Barta and Temple with polynomials for a linear potential in a disc

(a) A particle in the unit disc, with ψ = 0 on the boundary, has H = −∇² + V with V = 4r (ħ²/2m = 1). E₀ is its lowest energy with angular momentum ℓ = 1. Enclose E₀.
(b) As in (a), with V = 8r.
(c) As in (a), with V = 30r.

Bounds are rounded outwards (lower ones down, upper ones up), the second level without V is rounded down, and energy variances are rounded up. Gaps and percentages come from the rounded numbers as printed.

(a) Writing ψ = re^(iθ)f(r) makes f a radial function in 4 dimensions, with ∇²f = f″ + 3f′/r and weight r³.

If f > 0 inside, Barta's inequality gives E₀ ≥ inf U, where U = Hf/f.

For f = (1 − r)(1 − r/2) = 1 − 3r/2 + r²/2, Hf = 9/(2r) − 4 + 4r − 6r² + 2r³, and
  r(2 − r)(1 − r)(U − 74/5) = 9 − 188r/5 + 262r²/5 − 134r³/5 + 4r⁴ = (r − 3/5)²[(1 − r)(18 − 4r) + 131/21] + (169/525)(r − 12/13)² ≥ 0
so E₀ ≥ 74/5 = 14.8.

For f = (1 − r)(1 + r/3 − 2r²/3) = 1 − 2r/3 − r² + 2r³/3, Hf = 2/r + 8 − 6r − 8r²/3 − 4r³ + 8r⁴/3, and
  r(1 + r)(3 − 2r)(U − 799/50) = 6 − 897r/50 − 199r²/50 + 899r³/25 − 8r⁴ = (r − 1/2)²[r(699/25 − 8r) + 6717/400] + (147/16)(r − 31/70)² ≥ 0
so E₀ ≥ 799/50 = 15.98.

Without V the second level of this sector is j² > 49, with j the second zero of the Bessel function of order 1. As
  V = 4r ≥ 0
H's second level is E₁ ≥ 49 = ρ. If E₁ ≥ ρ, then (H − E₀)(H − ρ) ≥ 0, so a state of mean energy η < ρ and variance σ² gives Temple's bounds η − σ²/(ρ − η) ≤ E₀ ≤ η.

For f = 1 − r/3 − 5r²/3 + r³, (H − 17)f = 1/r − 11/3 − 16r/3 + 27r² − 71r³/3 + 4r⁴. Averaging over the normalized measure, ⟨rⁿ⟩ = 4/(n + 4). Then
  ‖f‖² = ⟨1 − 2r/3 − 29r²/9 + 28r³/9 + 19r⁴/9 − 10r⁵/3 + r⁶⟩ = 1 − 8/15 − 58/27 + 16/9 + 19/18 − 40/27 + 2/5 = 19/270
  (f, (H − 17)f) = ⟨1/r − 4 − 52r/9 + 323r²/9 − 247r³/9 − 346r⁴/9 + 586r⁵/9 − 91r⁶/3 + 4r⁷⟩ = 4/3 − 4 − 208/45 + 646/27 − 988/63 − 173/9 + 2344/81 − 182/15 + 16/11 = −257/31185
  ‖(H − 17)f‖² = ⟨1/r² − 22/(3r) + 25/9 + 838r/9 − 1952r²/9 − 958r³/9 + 8569r⁴/9 − 3962r⁵/3 + 6985r⁶/9 − 568r⁷/3 + 16r⁸⟩ = 2 − 88/9 + 25/9 + 3352/45 − 3904/27 − 3832/63 + 8569/18 − 15848/27 + 2794/9 − 2272/33 + 16/3 = 643/6930
so η = 17 + (−257/31185)/(19/270) = 74099/4389 and σ² = (643/6930)/(19/270) − (514/4389)² < 1.31. Thus E₀ ≥ 74099/4389 − 1.31/(49 − 74099/4389) > 16.842.

So 16.842 ≤ E₀ ≤ 16.883, a gap of 0.28% of the kinetic energy (14.7). Numerically (uncertified) E₀ ≈ 16.8788. On the same scale the lower bounds 14.800, 15.980 and 16.842 miss it by 14%, 6.1% and 0.25%, and the upper by 0.029%.

(b) For f = (1 − r)(1 − r/2) = 1 − 3r/2 + r²/2, Hf = 9/(2r) − 4 + 8r − 12r² + 4r³, and
  r(2 − r)(1 − r)(U − 17) = 9 − 42r + 67r² − 41r³ + 8r⁴ = (r − 1/2)²[(1 − r)(25 − 8r) + 7/8] + (49/8)(r − 9/14)² ≥ 0
so E₀ ≥ 17.

For f = (1 − r)(1 + r/3 − 2r²/3) = 1 − 2r/3 − r² + 2r³/3, Hf = 2/r + 8 − 2r − 16r²/3 − 8r³ + 16r⁴/3, and
  r(1 + r)(3 − 2r)(U − 71/4) = 6 − 93r/4 + 25r²/4 + 87r³/2 − 16r⁴ = (r − 5/12)²[r(181/6 − 16r) + 205/6] + (59/864 − 13r/864) ≥ 0
so E₀ ≥ 71/4 = 17.75.

As
  V = 8r ≥ 0
H's second level is E₁ ≥ 49 = ρ.

For f = 1 − r/3 − 5r²/3 + r³, (H − 19)f = 1/r − 17/3 − 2r/3 + 29r² − 97r³/3 + 8r⁴. Averaging over the normalized measure, ⟨rⁿ⟩ = 4/(n + 4). Then
  ‖f‖² = ⟨1 − 2r/3 − 29r²/9 + 28r³/9 + 19r⁴/9 − 10r⁵/3 + r⁶⟩ = 1 − 8/15 − 58/27 + 16/9 + 19/18 − 40/27 + 2/5 = 19/270
  (f, (H − 19)f) = ⟨1/r − 6 − 4r/9 + 119r²/3 − 419r³/9 − 272r⁴/9 + 722r⁵/9 − 137r⁶/3 + 8r⁷⟩ = 4/3 − 6 − 16/45 + 238/9 − 1676/63 − 136/9 + 2888/81 − 274/15 + 32/11 = 146/31185
  ‖(H − 19)f‖² = ⟨1/r² − 34/(3r) + 277/9 + 590r/9 − 3536r²/9 + 3094r³/9 + 7141r⁴/9 − 1886r⁵ + 13585r⁶/9 − 1552r⁷/3 + 64r⁸⟩ = 2 − 136/9 + 277/9 + 472/9 − 7072/27 + 1768/9 + 7141/18 − 7544/9 + 5434/9 − 6208/33 + 64/3 = 71/594
so η = 19 + (146/31185)/(19/270) = 83683/4389 and σ² = (71/594)/(19/270) − (292/4389)² < 1.7. Thus E₀ ≥ 83683/4389 − 1.7/(49 − 83683/4389) > 19.009.

So 19.009 ≤ E₀ ≤ 19.067, a gap of 0.39% of the kinetic energy (14.7). Numerically (uncertified) E₀ ≈ 19.0496. On the same scale the lower bounds 17.000, 17.750 and 19.009 miss it by 14%, 8.8% and 0.28%, and the upper by 0.12%.

(c) For f = (1 − r)(1 − 3r/5) = 1 − 8r/5 + 3r²/5, Hf = 24/(5r) − 24/5 + 30r − 48r² + 18r³, and
  r(5 − 3r)(U − 138/5) = 24 − 138r + 1164r²/5 − 90r³ = (r − 1/3)²(96 − 90r) + (384/5)(r − 5/12)² ≥ 0
so E₀ ≥ 138/5 = 27.6.

As
  V = 30r ≥ 0
H's second level is E₁ ≥ 49 = ρ.

For f = 1 − r/2 − 3r²/2 + r³, (H − 31)f = 3/(2r) − 19 + 61r/2 + 63r²/2 − 76r³ + 30r⁴. Averaging over the normalized measure, ⟨rⁿ⟩ = 4/(n + 4). Then
  ‖f‖² = ⟨1 − r − 11r²/4 + 7r³/2 + 5r⁴/4 − 3r⁵ + r⁶⟩ = 1 − 4/5 − 11/6 + 2 + 5/8 − 4/3 + 2/5 = 7/120
  (f, (H − 31)f) = ⟨3/(2r) − 79/4 + 151r/4 + 185r²/4 − 313r³/2 + 205r⁴/4 + 261r⁵/2 − 121r⁶ + 30r⁷⟩ = 2 − 79/4 + 151/5 + 185/6 − 626/7 + 205/8 + 58 − 242/5 + 120/11 = −103/9240
  ‖(H − 31)f‖² = ⟨9/(4r²) − 57/r + 905/2 − 2129r/2 − 1979r²/4 + 9799r³/2 − 19135r⁴/4 − 2958r⁵ + 7666r⁶ − 4560r⁷ + 900r⁸⟩ = 9/2 − 76 + 905/2 − 4258/5 − 1979/6 + 19598/7 − 19135/8 − 3944/3 + 15332/5 − 18240/11 + 300 = 2949/3080
so η = 31 + (−103/9240)/(7/120) = 16606/539 and σ² = (2949/3080)/(7/120) − (103/539)² < 16.4. Thus E₀ ≥ 16606/539 − 16.4/(49 − 16606/539) > 29.90.

So 29.90 ≤ E₀ ≤ 30.81, a gap of 5.9% of the kinetic energy (15.4). Numerically (uncertified) E₀ ≈ 30.518. On the same scale the lower bounds 27.60 and 29.90 miss it by 19% and 4.0%, and the upper by 1.9%.